Onsager's bound for 8 line charges in a round harmonic trap

8 classical line charges (or point vortices) move in a plane: 2 of kind A (charge q = 1, stiffness s = 1) and 6 of kind B (charge q = 2, stiffness s = 4). A pair at distance r has the energy −qq′ ln r, and the trap gives each particle qsρ²/2, where ρ is its distance from the centre. Enclose the lowest energy E₀.

Bounds are rounded outwards (lower ones down, upper ones up). Percentage gaps come from the printed bounds.

Onsager's idea is to smear each charge over a disc of radius a. By Newton's theorem that can only lower the repulsions, and it adds the self-energy q²(1/8 − ½ ln a). The result is a charged fluid, whose energy is convex in its density, so it can't lie below the fluid's equilibrium.

The fluid. A layer that encloses the charge y balances at ρ² = y/s, and adds (y/2)(1 − ln(y/s)) per unit charge, whose integral is y²(3/8 − ¼ ln(y/s)). Stiffer kinds lie inside, with empty gaps between them.
kind | y | ρ | energy
B | 0 to 12 | 0 to 1.732 | 14.45
A | 12 to 14 | 3.464 to 3.742 | −20.36
The total is −5.91.

Smearing also raises a particle's trap energy by (1/4)qsa². The two costs are least at a² = q/s, when the disc has the fluid's density, and then total q²(3/8 − ½ ln a). The table uses the unrounded a.
kind | a | cost each | cost in all
A | 1 | 0.375 | 0.75
B | 0.7071 | 2.19315 | 13.16
Subtracting 13.91 gives E₀ ≥ −19.82.

The best of 300 numerical descents gives −19.82 ≤ E₀ ≤ −18.08. Its particles lie at these ρ:
kind | fluid | crystal | 2a | median distance to the nearest particle of any kind
A | 3.46–3.74 | 2 at 3.51 | 2.00 | 2.56
B | 0.00–1.73 | 1 at 0.003, 5 at 1.20–1.28 | 1.41 | 1.21

Overlapping discs account for 1.2% of the gap (uncertified, from unrounded values): 8 BB pairs within 1.41, the closest at 1.20. The rest is the smeared crystal's energy above the fluid's. Relative to Σq² = 26, the gap is 6.7%. Other shapes, each at its best size, do no better:
smearing | lower bound | gap
hollow rings | −21.08 | 12%
Gaussian clouds | −20.32 | 8.6%
discs of one radius, 0.721 | −19.91 | 7.0%